Four electrons on a sphere

Four electrons move on a continuous sphere of radius R = 0.2 bohr. In units of R and ħ²/mR², and with angular momenta l, H = Σ½lᵢ² + ΣV over six pairs, with V = 0.2/r along the chord r. E is the lowest level of symmetry ¹Gᵉ.

Bounds are rounded outwards (lower ones down, upper ones up). Gaps come from the printed numbers.

Shells l = 0, 1, 2, 3, … have energies 0, 1, 3, 6, … This symmetry first occurs in the configuration sp²d, and has 1, 1, 1, 4, 3, 6, 6, … multiplets at kinetic energies 5, 6, 7, 8, 9, 10, 12, … So r ≤ 2 gives E ≥ 5 + 6 × 0.1 = 5.6.

In Legendre polynomials 1/r = ΣPₖ and r = 4/3 − (4/5)P₁ − (4/21)P₂ − (4/45)P₃ − … By exchange symmetry and angular momentum J, that state and the first of some other symmetries have these numbers of pairs.
pair | J | ⟨1/r⟩ = ⟨P₀⟩ + ⟨P₁⟩ + … | ⟨r⟩ | ¹Gᵉ | ³Gᵉ | ⁵Fᵉ | ⁵Dᵉ
sp, antisymmetric | 1 | 1 − 1/3 = 2/3 | 8/5 | 3/2 | 3/2 | 2 | 2
sp, symmetric | 1 | 1 + 1/3 = 4/3 | 16/15 | 1/2 | 1/2 | 0 | 0
sd, antisymmetric | 2 | 1 + 0 − 1/5 = 4/5 | 48/35 | 0 | 1 | 1 | 1
sd, symmetric | 2 | 1 + 0 + 1/5 = 6/5 | 136/105 | 1 | 0 | 0 | 0
p², antisymmetric | 1 | 1 + 0 − 1/5 = 4/5 | 48/35 | 0 | 0 | 1 | 1
p², symmetric | 2 | 1 + 0 + 1/25 = 26/25 | 232/175 | 1 | 1 | 0 | 0
pd, antisymmetric | 1 | 1 − 1/15 + 1/5 − 9/35 = 92/105 | 48/35 | 0 | 0 | 0 | 9/10
pd, antisymmetric | 2 | 1 + 1/5 − 1/5 − 3/35 = 32/35 | 128/105 | 0 | 0 | 2/3 | 1/6
pd, antisymmetric | 3 | 1 − 2/5 + 2/35 − 3/245 = 158/245 | 1208/735 | 3/2 | 3/2 | 4/3 | 14/15
pd, symmetric | 3 | 1 + 2/5 + 2/35 + 3/245 = 72/49 | 736/735 | 1/2 | 1/2 | 0 | 0
For ¹Gᵉ, first order is 5 + 0.2 × (1.0000 + 0.6667 + 1.2000 + 1.0400 + 0.9673 + 0.7347), so E ≤ 6.122. Bazley's V ≥ Π(ΠV⁻¹Π)⁻¹Π, with Π projecting on this configuration, puts 1/⟨r⟩ for ⟨1/r⟩, giving 5 + 0.2 × (0.9375 + 0.4688 + 0.7721 + 0.7543 + 0.9127 + 0.4993) ≈ 5.869. The untouched levels start at 6, so E ≥ 5.868.

Projecting V + c on all products under a kinetic cut leaves the others above cut − 6c. For example 1/(V + 4.1) ≈ 0.233 − 0.00948P₁ − 0.00853P₂ − 0.00777P₃ − … Against Rayleigh–Ritz there, relative to the Coulomb shift 1.10:
cut | multiplets | c | lower | upper | gap | time
8 | 3 | 0.3 | 5.980 | 6.111 | 12% | 20 ms
9 | 7 | 0.4 | 6.003 | 6.108 | 9.5% | 30 ms
12 | 16 | 0.9 | 6.040 | 6.101 | 5.5% | 70 ms
14 | 35 | 1.3 | 6.051 | 6.100 | 4.5% | 0.11 s
19 | 82 | 2.1 | 6.063 | 6.098 | 3.2% | 0.20 s
24 | 172 | 2.9 | 6.070 | 6.097 | 2.5% | 0.75 s
31 | 352 | 4.1 | 6.075 | 6.096 | 1.9% | 6.9 s (with set-up for all rows)
At the last cut c = 0 would give 6.041. Altogether 6.075 ≤ E ≤ 6.096. In the trial state's main configurations, the projected (and trial) state has weight 0.989 (0.987) in sp²d, 0.008 (0.010) in s²d² and 0.001 (0.001) in p²d², and its pairs average P₁ ≈ −0.142 (−0.143), P₂ ≈ 0.047 (0.045) and P₃ ≈ −0.006 (−0.007).

The same method encloses those other symmetries' lowest levels.
symmetry | first in | first order | lowest level | against E
³Gᵉ | sp²d | 5 + 0.2 × (1.0000 + 0.6667 + 0.8000 + 1.0400 + 0.9673 + 0.7347) ≈ 6.042 | [6.010, 6.029] | 0.046 to 0.086 below
⁵Fᵉ | sp²d | 5 + 0.2 × (1.3333 + 0.8000 + 0.8000 + 0.6095 + 0.8599) ≈ 5.881 | [5.87806, 5.87850] | 0.19650 to 0.21794 below
⁵Dᵉ | sp²d | 5 + 0.2 × (1.3333 + 0.8000 + 0.8000 + 0.7886 + 0.1524 + 0.6019) ≈ 5.895 | [5.89269, 5.89325] | 0.18175 to 0.20331 below